Choosing N-representability conditions beyond P, Q and G: 6 electrons in 7 orbitals of the singlet [SiH3][Ga] with its Si–Ga bond stretched to 3.00 Å

The singlet GaH₃Si (SMILES [SiH3][Ga]), with its Si–Ga bond stretched from 2.61 to 3.00 Å. Bond lengths in Å: Si–H4, Si–H5 1.49. We keep 6 electrons in 7 localized RHF/def2-SVP orbitals, and freeze the other 42. Filled in the mean field: 1 = σ(Si–H4), 2 = σ(Si–H5), 3 = σ(Si–Ga). Empty: 4 = p(Ga), 5 = σ*(Si–Ga), 6 = σ*(Si–H4), 7 = σ*(Si–H5).

H = Σ h_pq E_pq + ½ Σ (pq|rs)(E_pq E_rs − δ_qr E_ps), where E_pq = a_p†a_q + b_p†b_q, and a and b annihilate up and down electrons. Our bounds are for this finite model, defined by these rounded integrals, with h_pq = h_qp, (pq|rs) = (qp|rs) = (rs|pq) and all others zero. Repulsion integrals under 10 were replaced by their mean field. All energies are in millihartree.
h11 = −2119, h22 = −2119, h33 = −1784, h44 = −972, h55 = −1248, h66 = −1525, h77 = −1525, h12 = −61, h13 = −102, h15 = 26, h16 = −56, h17 = −57, h23 = −102, h24 = −14, h25 = 26, h26 = −57, h27 = −56, h35 = −306, h36 = −72, h37 = −72, h47 = 28, h56 = −29, h57 = −29, h67 = −24
(11|11) = 574, (11|22) = 273, (11|33) = 252, (11|44) = 137, (11|55) = 210, (11|66) = 480, (11|77) = 296, (22|22) = 574, (22|33) = 252, (22|44) = 138, (22|55) = 210, (22|66) = 296, (22|77) = 480, (33|33) = 396, (33|44) = 228, (33|55) = 307, (33|66) = 280, (33|77) = 280, (44|44) = 319, (44|55) = 254, (44|66) = 146, (44|77) = 148, (55|55) = 293, (55|66) = 226, (55|77) = 226, (66|66) = 452, (66|77) = 313, (77|77) = 452
(16|16) = 112, (17|17) = 15, (26|26) = 15, (27|27) = 112, (35|35) = 70, (36|36) = 23, (37|37) = 23, (45|45) = 15, (56|56) = 11, (57|57) = 11, (67|67) = 20
(11|13) = 25, (11|15) = −20, (11|16) = −89, (11|25) = −12, (11|26) = 29, (11|27) = 39, (11|35) = 64, (11|36) = 36, (11|56) = 22, (11|57) = −14, (11|67) = 25, (22|15) = −12, (22|16) = 39, (22|17) = 29, (22|23) = 25, (22|24) = 14, (22|25) = −20, (22|27) = −89, (22|35) = 64, (22|37) = 36, (22|56) = −14, (22|57) = 22, (22|67) = 25, (33|15) = 14, (33|16) = 40, (33|25) = 14, (33|27) = 40, (33|35) = 51, (33|67) = −17, (44|15) = 14, (44|16) = 12, (44|25) = 14, (44|27) = 12, (44|35) = −46, (55|15) = 12, (55|16) = 26, (55|25) = 12, (55|27) = 26, (66|13) = 17, (66|15) = −15, (66|16) = −63, (66|26) = 18, (66|27) = 39, (66|35) = 71, (66|36) = 20, (66|56) = 12, (66|67) = 14, (77|16) = 39, (77|17) = 18, (77|23) = 17, (77|24) = 10, (77|25) = −15, (77|27) = −63, (77|35) = 71, (77|37) = 20, (77|57) = 12, (77|67) = 14
(13|35) = 10, (13|36) = 12, (15|16) = 12, (16|35) = 15, (17|67) = 13, (23|35) = 10, (23|37) = 12, (25|27) = 12, (26|67) = 13, (27|35) = 15, (34|45) = −10, (36|37) = −10, (36|56) = 14, (37|57) = 14

How cheaply can we bound the energy E of the lowest singlet to within 0.5? The variational 2-RDM (two-electron reduced density matrix) lower bound, or bootstrap, is a semidefinite program. Its unknowns are the one- and two-body moments (expectation values), and it minimizes ⟨H⟩ under conditions that the true state meets. The moments that it finds, the minimizer, need not be those of any state. They can be taken real, and averaged over spin rotations. We start with the sum rules ⟨N⟩ = 6, ⟨E_pq N⟩ = 6⟨E_pq⟩ and ⟨S²⟩ = 0, and with ⟨O†O⟩ ≥ 0 for every O that removes two electrons (the P condition), adds two (Q) or moves one (G). At each step we try further conditions, going on to larger ones, up to a limit, if none gains much. We shortlist them by their results, and from that list keep the cheapest that meets the target, or else the cheapest that gains at least half as much as the best.

For orbital 1, say, α1 = a1†a1, β1 = b1†b1, α1′ = 1 − α1, n1 = E11, m1 = 2 − n1, S1 is its spin, and s1 and d1 project on single and double occupation. A configuration lists the number of electrons in each orbital. The upper bound comes from a truncated configuration-interaction (CI) trial state, here multireference CISD (up to two electrons moved from 2220000 or 2200200), at −7424.31. Its main configurations, with their weights rounded down, are 2220000 96.5%, 2200200 1.2%, 2020002 0.84%, 0220020 0.84%, 2210100 0.06%, 2110101 0.04%. We build several such states with the help of full CI, which is affordable here, and pick one with a small error. Full CI also guides the search, by showing how much is left to gain. Numbers are computed in floating point unless they are called proved. Proved bounds are rounded outwards. Unproved energies and gains can be off by 1 in their last digit, as we round them so that they add up. Working uses the printed numbers, an expectation value given without working uses the unrounded moments, and a 0 may be a small number rounded.

Step 1. P, Q and G give −7427.95, which leaves a gap of 3.64. We show a few of the moments, rounded, in units of 10⁻⁴. We mostly pick ones that differ a lot from the trial state's, or that a test below depends on.
moment | meaning | trial state | minimizer
d6 | σ*(Si–H4) doubly occupied | 90 | 115
m1n6 | holes in σ(Si–H4) times electrons in σ*(Si–H4) | 360 | 450
n5n6 | electrons in σ*(Si–Ga) times electrons in σ*(Si–H4) | 15 | 181
n5n7 | electrons in σ*(Si–Ga) times electrons in σ*(Si–H5) | 15 | 181
E61² | a pair from σ(Si–H4) to σ*(Si–H4) | −1834 | −1991
E76² | a pair from σ*(Si–H4) to σ*(Si–H5) | 35 | 102
E65E75 | electrons from σ*(Si–Ga) to σ*(Si–H4) and from σ*(Si–Ga) to σ*(Si–H5) | −23 | −53
Against the trial state, the minimizer changes the terms of H that move no electrons by +6.7. Among the others, it saves most on moving a pair from σ(Si–H4) to σ*(Si–H4) (−1.8), then a pair from σ(Si–H5) to σ*(Si–H5) (−1.8), then two electrons from σ(Si–Ga) to σ*(Si–H4) and σ*(Si–H5) (−0.6).
With K = n4 + n5 + n6 + n7 electrons excited, ⟨K(K − 1)⟩/⟨K⟩ would be 1 for double excitations alone. It is 1.02 in the trial state and 2.16 in the minimizer, whose excitations come in larger bunches.

Erdahl's T1 condition is ⟨O†O + OO†⟩ ≥ 0 for any sum O of products of three annihilators. The three-body terms cancel. T2 is like T1, but for products of a creator followed by two annihilators. The negative eigenvalues of the whole T1 matrix, over spin orbitals, add up to −1587 in those units, with most weight on products of the orbitals 267 (6%), 167 (6%), 136 (5%) and 235 (5%). Those of T2 add up to −7538, led by 5†16 (2%), 5†27 (2%), 7†35 (2%) and 6†35 (2%).

To find the numbered tests, we scan thousands of simple inequalities at the minimizer, and pick a few that it breaks, favouring short ones with a large estimated gain. For contrast, we sometimes add one that it meets.

(1) This tests the amplitude for moving two electrons from σ(Si–H4) and σ*(Si–Ga) to σ(Si–Ga) and σ*(Si–H4) with the T2 operators u = b6†a5a6, v = b1†a3a6 and w = b5†a6a7, writing (u,v) for ⟨u†v + vu†⟩.
(u,u) = ⟨α5α6β6′ + α5′α6′β6⟩ = ⟨β6 + α5α6 − α5β6 − α6β6⟩ = 118 + 44 − 46 − 115 = 1
(v,v) = ⟨β1′α3α6 + β1α3′α6′⟩ = ⟨α3′ − β1′α3′ + β1′α6 − α3′α6⟩ = 175 − 45 + 112 − 48 = 194
(w,w) = ⟨β5′α6α7 + β5α6′α7′⟩ = ⟨β5 − β5α6 − β5α7 + α6α7⟩ = 172 − 46 − 47 + 31 = 110
(u,v) = ⟨−a3†b6†b1a5⟩ = −41
(u,w) = ⟨a7†b6†b5a5⟩ = −26
(v,w) = ⟨a7†b1†b5a3⟩ = −1
For O = 5u + v + w, (O,O) = 25(1) + 194 + 110 + 10(−41) + 10(−26) + 2(−1) = −343, which is impossible. The trial state gives 121. Mixing in 343/464 ≈ 74% of the trial state would repair it, so alone it can close at most that much of the gap.

(2) This tests the amplitude for moving a pair from σ*(Si–H4) to σ*(Si–H5) with the T1 operators u = a1a6b6, v = a1b3a6 and w = a1a7b7.
(u,u) = ⟨α1α6β6 + α1′α6′β6′⟩ = ⟨α1′ − α1′α6 − α1′β6 + α6β6⟩ = 121 − 113 − 112 + 115 = 11
(v,v) = ⟨α1β3α6 + α1′β3′α6′⟩ = ⟨α6 + α1′β3′ − α1′α6 − β3′α6⟩ = 118 + 45 − 113 − 48 = 2
(w,w) = ⟨α1α7β7 + α1′α7′β7′⟩ = ⟨α1′ − α1′α7 − α1′β7 + α7β7⟩ = 121 − 36 − 36 + 115 = 164
(u,v) = ⟨b6†b3α1′ − b6†b3α6⟩ = 7 − 2 = 5
(u,w) = ⟨a7†b7†b6a6⟩ = 51
(v,w) = ⟨−a7†b7†b3a6⟩ = −1
For O = 4u − 2v − w, (O,O) = 16(11) + 4(2) + 164 − 16(5) − 8(51) + 4(−1) = −144, which is impossible. The trial state gives 156.

T2′ extends T2 by letting each of its two squares add its own single annihilators, on any of the same orbitals, to O. Braces limit O to some orbitals. Three sets in braces give the orbitals for each of O's three factors.
A condition's cost is its number of Lagrange multipliers: one for an equation or inequality, and r(r + 1)/2 for each spin block with r rows, which makes 3724 for P, Q and G. Its least eigenvalue is that of its matrix at the current minimizer, in the moments' units, with a row for each distinct product of operators. Its gain is the rise in the bound when we add it and solve again.
To search for good orbitals for a type of condition, we estimate the gains of many choices, solve with up to three of the most promising, and list the best. Other candidates may just take the orbitals of a numbered test. In all we solve with 15 conditions, and list 7.
condition | cost | least eigenvalue | gain
(1) alone | 1 | – | 0.16
(2) with any coefficients | 6 | −8.1 | 0.06
T1 on {1}{6,7}{3,6,7} | 42 | −13 | 0.11
T2 on {1,5,7}†{7}{1,2,3} | 216 | −13 | 0.21
T1 on {1,2,6,7} | 220 | −17 | 0.48
T2′ on {5,6,7} | 606 | −22 | 0.31
T1 on {1,3,5}{3,6,7}{1,5,6,7} | 721 | −41 | 1.19
We keep T1 on {1,3,5}{3,6,7}{1,5,6,7}, and the gap falls to 2.45.

Step 2.
moment | meaning | trial state | minimizer
d7 | σ*(Si–H5) doubly occupied | 90 | 108
m2m3 | holes in σ(Si–H5) times holes in σ(Si–Ga) | 14 | 162
m3n7 | holes in σ(Si–Ga) times electrons in σ*(Si–H5) | 26 | 178
E61² | a pair from σ(Si–H4) to σ*(Si–H4) | −1834 | −1960
E65E75 | electrons from σ*(Si–Ga) to σ*(Si–H4) and from σ*(Si–Ga) to σ*(Si–H5) | −23 | −50
⟨K(K − 1)⟩/⟨K⟩ is 1.80, against 1.02 in the trial state.

The negative eigenvalues of T1 add up to −772, led by 126 (10%), 267 (10%), 127 (8%) and 237 (8%). Those of T2 add up to −3895, led by 5†27 (4%), 7†27 (3%), 2†35 (3%) and 7†16 (3%).

(3) This tests the amplitude for moving two electrons from σ(Si–H5) and σ*(Si–Ga) to σ(Si–Ga) and σ*(Si–H5) with the T2 operators u = b7†a5a7, v = b2†a3a7 and w = b5†a6a7.
(u,u) = ⟨α5α7β7′ + α5′α7′β7⟩ = ⟨β7 + α5α7 − α5β7 − α7β7⟩ = 112 + 34 − 36 − 108 = 2
(v,v) = ⟨β2′α3α7 + β2α3′α7′⟩ = ⟨α3′ − β2′α3′ + β2′α7 − α3′α7⟩ = 174 − 41 + 106 − 45 = 194
(w,w) = ⟨β5′α6α7 + β5α6′α7′⟩ = ⟨β5 − β5α6 − β5α7 + α6α7⟩ = 164 − 23 − 36 + 25 = 130
(u,v) = ⟨−a3†b7†b2a5⟩ = −39
(u,w) = ⟨−a6†b7†b5a5⟩ = 25
(v,w) = ⟨−a6†b2†b5a3⟩ = −3
For O = 6u + v − w, (O,O) = 36(2) + 194 + 130 + 12(−39) − 12(25) − 2(−3) = −366, which is impossible. The trial state gives 99. So alone it can close at most 366/465 ≈ 79% of the gap.

(4) This tests the amplitude for moving two electrons from σ(Si–H5) and σ*(Si–Ga) to σ(Si–Ga) and σ*(Si–H5) with the T1 operators u = a2a3b7 and v = a2b2a5.
(u,u) = ⟨α2α3β7 + α2′α3′β7′⟩ = ⟨β7 + α2′α3′ − α2′β7 − α3′β7⟩ = 112 + 40 − 106 − 44 = 2
(v,v) = ⟨α2β2α5 + α2′β2′α5′⟩ = ⟨α5 + α2′β2′ − α2′α5 − β2′α5⟩ = 164 + 108 − 38 − 35 = 199
(u,v) = ⟨−a3†b7†b2a5⟩ = −39
For O = 6u + v, (O,O) = 36(2) + 199 + 12(−39) = −197, which is impossible. The trial state gives 86.

We solve with 15 conditions, and list 7.
condition | cost | least eigenvalue | gain
(3) alone | 1 | – | 0.10
T1 on {2}{2,3}{5,7} | 24 | −9.7 | 0.07
T2 on {1,5,6,7}†{2}{5,7} | 172 | −8.7 | 0.09
T2 on {2,5,7}†{7}{3,5,6} | 216 | −12 | 0.15
T2′ on {2,3,7} | 606 | −16 | 0.13
T1 on {2,7}{5,6,7}{1,3,6,7} | 735 | −18 | 0.64
T2′ on {2,5,6,7}†{7}{2,3,5,7} | 819 | −16 | 0.27
We keep T1 on {2,7}{5,6,7}{1,3,6,7}, and the gap falls to 1.81.

Step 3. The unit is now 10⁻⁵.
moment | meaning | trial state | minimizer
d7 | σ*(Si–H5) doubly occupied | 904 | 1044
m1m2 | holes in σ(Si–H4) times holes in σ(Si–H5) | 11 | 954
m2m3 | holes in σ(Si–H5) times holes in σ(Si–Ga) | 138 | 1278
m2n7 | holes in σ(Si–H5) times electrons in σ*(Si–H5) | 3615 | 4173
E61² | a pair from σ(Si–H4) to σ*(Si–H4) | −18336 | −19260
⟨K(K − 1)⟩/⟨K⟩ is 1.64, against 1.02 in the trial state.

The negative eigenvalues of T1 add up to −3938, led by 237 (8%), 267 (7%), 156 (7%) and 227 (6%). Those of T2 add up to −23180, led by 5†27 (5%), 2†35 (3%), 3†27 (3%) and 7†27 (3%).

(5) This tests the amplitude for moving two electrons from σ(Si–H5) and σ*(Si–Ga) to σ(Si–Ga) and σ*(Si–H5) with the T2 operators u = b7†a5a7, v = b2†a3a7, w = b5†a6a7 and x = b7†a4a5.
(u,u) = ⟨α5α7β7′ + α5′α7′β7⟩ = ⟨β7 + α5α7 − α5β7 − α7β7⟩ = 42
(v,v) = ⟨β2′α3α7 + β2α3′α7′⟩ = ⟨α3′ − β2′α3′ + β2′α7 − α3′α7⟩ = 2027
(w,w) = ⟨β5′α6α7 + β5α6′α7′⟩ = ⟨β5 − β5α6 − β5α7 + α6α7⟩ = 1400
(x,x) = ⟨α4α5β7′ + α4′α5′β7⟩ = ⟨β7 + α4α5 − α4β7 − α5β7⟩ = 786
(u,v) = ⟨−a3†b7†b2a5⟩ = −352
(u,w) = ⟨−a6†b7†b5a5⟩ = 194
(u,x) = ⟨−a7†a4α5 + a7†a4β7⟩ = −65
(v,w) = ⟨−a6†b2†b5a3⟩ = −4
(v,x) = 0
(w,x) = 0
For O = 11u + 2v − w + x, (O,O) = 121(42) + 4(2027) + 1400 + 786 + 44(−352) − 22(194) + 22(−65) − 4(−4) + 4(0) − 2(0) = −5794, which is impossible. The trial state gives 2971. So alone it can close at most 5794/8765 ≈ 66% of the gap.

(6) W = S3·S7 − 3 S4·S7 vanishes unless σ*(Si–H5) has an unpaired electron. If only orbital 3 has one too, W ≥ −¾, and if only 4 has, W ≥ −¾. If both have, W is −½ in the quartet and ½ ± ½√13 in the doublets. So, rounding down, W ≥ −(11/8) s7.
⟨(11/8) s7 + S3·S7 − 3 S4·S7⟩ = (11/8)(101) + (−33) − 3(12) ≈ 70, so it holds. The trial state gives 162.

(7) This tests the amplitude for moving a pair from σ(Si–Ga) to σ*(Si–Ga) with the T1 operators u = a2b2a7, v = a3b3a7, w = a2b2a5 and x = a5b5a7.
(u,u) = ⟨α2β2α7 + α2′β2′α7′⟩ = ⟨α7 + α2′β2′ − α2′α7 − β2′α7⟩ = 37
(v,v) = ⟨α3β3α7 + α3′β3′α7′⟩ = ⟨α7 + α3′β3′ − α3′α7 − β3′α7⟩ = 1936
(w,w) = ⟨α2β2α5 + α2′β2′α5′⟩ = ⟨α5 + α2′β2′ − α2′α5 − β2′α5⟩ = 2072
(x,x) = ⟨α5β5α7 + α5′β5′α7′⟩ = ⟨1 − α5 − β5 − α7 + α5β5 + α5α7 + β5α7⟩ = 97605
(u,v) = ⟨a3†b3†b2a2⟩ = 267
(u,w) = ⟨a7†a5 − a7†a5α2′ − a7†a5β2′⟩ = −110
(u,x) = ⟨a5†b5†b2a2⟩ = 220
(v,w) = 0
(v,x) = ⟨a5†b5†b3a3⟩ = −11406
(w,x) = ⟨−a7†b5†b2a2⟩ = 1528
For O = 19u − 8v + 2w − x, (O,O) = 361(37) + 64(1936) + 4(2072) + 97605 − 304(267) + 76(−110) − 38(220) − 32(0) + 16(−11406) − 4(1528) = −43342, which is impossible. The trial state gives 28958.

We can ask that a few orbitals have a positive reduced density matrix, with only the electron numbers and spins that the other orbitals can complete. Its higher moments are new unknowns, shared with any other condition on those orbitals. A density matrix has a row for each allowed state. Higher moments are chosen to make the least eigenvalue as large as possible, even where kept conditions share them.
We solve with 28 conditions, and list 12.
condition | cost | least eigenvalue | gain
(5) alone | 1 | – | 0.04
(7) with any coefficients | 10 | −101 | 0.13
(5) with any coefficients | 10 | −48 | 0.05
T2′ on {1,2} | 81 | 77 | 0.00
density matrix of {3,4,7} | 105 | −0.03 | 0.00
T1 on {2,7}{2,3,5}{3,5,7} | 181 | −132 | 0.26
T2 on {2,5,7} | 423 | −70 | 0.05
T2′ on {2,4,5,7}†{7}{2,3,5} | 673 | −83 | 0.13
T1 on {2,3,5,6,7} | 875 | −161 | 0.46
T2′ on {1,2,3,5,6,7}†{2,5}{2,7} | 1656 | −129 | 0.23
T2 on {2,3,5,6,7}†{2,7}{2,3,5} | 1865 | −153 | 0.31
T1 on {1,2,3,7}{1,2,5,7}{3,5,6,7} | 2101 | −200 | 0.69
We keep T1 on {2,3,5,6,7}, and the gap falls to 1.35.

Step 4. The unit is now 10⁻⁴.
moment | meaning | trial state | minimizer
m1m2 | holes in σ(Si–H4) times holes in σ(Si–H5) | 1 | 78
m1n7 | holes in σ(Si–H4) times electrons in σ*(Si–H5) | 4 | 80
m2n6 | holes in σ(Si–H5) times electrons in σ*(Si–H4) | 4 | 78
E61² | a pair from σ(Si–H4) to σ*(Si–H4) | −1834 | −1913
E72² | a pair from σ(Si–H5) to σ*(Si–H5) | −1836 | −1927
Against the trial state, the minimizer changes the terms of H that move no electrons by +3.78. Among the others, it saves most on moving a pair from σ(Si–H5) to σ*(Si–H5) (−1.02), then a pair from σ(Si–H4) to σ*(Si–H4) (−0.89).
⟨K(K − 1)⟩/⟨K⟩ is 1.44, against 1.02 in the trial state.

The negative eigenvalues of T1 add up to −203, led by 126 (10%), 136 (9%), 237 (8%) and 156 (7%). Those of T2 add up to −1305, led by 7†27 (3%), 6†16 (3%), 5†27 (3%) and 5†16 (3%).

Three-positivity is ⟨O†O⟩ ≥ 0 for every O with terms of degree one and three, with the three-body moments as new unknowns.
We solve with 15 conditions, and list 6.
condition | cost | least eigenvalue | gain
T2′ on {1,2,6} | 606 | −1.2 | 0.00
three-positivity on {1,2,6} | 1094 | −7.3 | 0.03
T2 on {1,2,3,6}†{1,2,6}{1,5,6} | 1896 | −9.6 | 0.05
T1 on {1,2,3,7}{1,2,5,7}{3,5,6,7} | 2101 | −10 | 0.24
T1 on {1,2,3,5,6,7} | 2695 | −12 | 0.47
T2 on {1,2,3,5,6}†{1,6}{1,2,3,5,6} | 3870 | −17 | 0.18
We keep T1 on {1,2,3,7}{1,2,5,7}{3,5,6,7}, and the gap falls to 1.11.

Step 5.
moment | meaning | trial state | minimizer
m1m2 | holes in σ(Si–H4) times holes in σ(Si–H5) | 1 | 65
m1n7 | holes in σ(Si–H4) times electrons in σ*(Si–H5) | 4 | 68
m2n6 | holes in σ(Si–H5) times electrons in σ*(Si–H4) | 4 | 70
E61² | a pair from σ(Si–H4) to σ*(Si–H4) | −1834 | −1912
E72² | a pair from σ(Si–H5) to σ*(Si–H5) | −1836 | −1909
⟨K(K − 1)⟩/⟨K⟩ is 1.41, against 1.02 in the trial state.

The negative eigenvalues of T1 add up to −107, led by 146 (8%), 334 (7%), 237 (7%) and 247 (7%). Those of T2 add up to −939, led by 6†16 (4%), 7†27 (4%), 5†27 (3%) and 5†16 (3%).

Doublet or quartet limits O to that spin.
We solve with 12 conditions, and list 8.
condition | cost | least eigenvalue | gain
T2 on {2,4,7} | 423 | −0.83 | 0.00
T1 on {1,2,3,5,6,7} | 2695 | −4.1 | 0.23
T2 on {1,2,3,5,6,7}†{1,3,6}{1,5,6} | 4236 | −13 | 0.12
T2′ on {3,5,6,7}†{3,5,6}{1,3,5,6,7} | 5131 | −3.4 | 0.05
all of T1 | 6958 | −6.3 | 0.30
quartet T2 on {1,2,3,5,6,7}†{1,3,4,5,6,7}{2,3,4,5,6,7} | 8001 | −6.4 | 0.31
T2 on {1,2,3,5,7} | 9150 | −14 | 0.12
T2′ on {1,2,5,6,7} | 10455 | −17 | 0.22
We keep T1 on {1,2,3,5,6,7}, and the gap falls to 0.88.

Step 6.
moment | meaning | trial state | minimizer
m1m2 | holes in σ(Si–H4) times holes in σ(Si–H5) | 1 | 49
m1n7 | holes in σ(Si–H4) times electrons in σ*(Si–H5) | 4 | 53
m2n6 | holes in σ(Si–H5) times electrons in σ*(Si–H4) | 4 | 54
E61² | a pair from σ(Si–H4) to σ*(Si–H4) | −1834 | −1902
E72² | a pair from σ(Si–H5) to σ*(Si–H5) | −1836 | −1906
⟨K(K − 1)⟩/⟨K⟩ is 1.34, against 1.02 in the trial state.

The negative eigenvalues of T1 add up to −85, led by 247 (10%), 146 (9%), 237 (8%) and 334 (8%). Those of T2 add up to −740, led by 7†27 (4%), 6†16 (4%), 5†27 (3%) and 5†16 (2%).

We solve with 10 conditions, and list 7.
condition | cost | least eigenvalue | gain
density matrices of {1,2,5,6} and {1,2,5,7} | 1804 | −0.25 | 0.16
T2 on {1,2,5,6} | 2380 | −4.0 | 0.01
T1 on {1,2,3}{1,4,5,7}{2,3,5,6,7} | 3625 | −4.5 | 0.02
three-positivity on {1,2,5,6} | 5732 | −7.9 | 0.08
all of T1 | 6958 | −6.8 | 0.07
quartet T2 on {1,2,3,5,6,7}†{1,3,4,5,6,7}{2,3,4,5,6,7} | 8001 | −5.2 | 0.18
all of T2 | 69874 | −19 | 0.54
We keep all of T2, and the gap falls to 0.34.

These six additions cost 77001, and meet the target. Leaving out each addition in turn would lose 0.00, 0.00, 0.00, 0.00, 0.00 and 0.54. So T1 on {1,2,3,5,6,7}, the costliest that the target can spare, could now be dropped, which would save 2695 and leave a gap of 0.34. For comparison, P, Q and G would leave 0.81 with all of T1 at a cost of 6958, or 0.34 with all of T2′ at a cost of 74781.

For the conditions that we kept, the Lagrange multipliers write H as a constant plus terms with nonnegative expectation values (a sum-of-squares certificate, too long to print). Rounding them and the trial state, checking in exact arithmetic and rounding the result outwards proves −7424.66 ≤ E ≤ −7424.31.
Evaluating the certificate in the trial state shows where the remaining gap is, rounded so as to add up: 0.02 in P and 0.32 in all of T2. The other conditions have under 0.01 each. Full CI gives −7424.63, so 0.32 of the gap is the trial state's own error.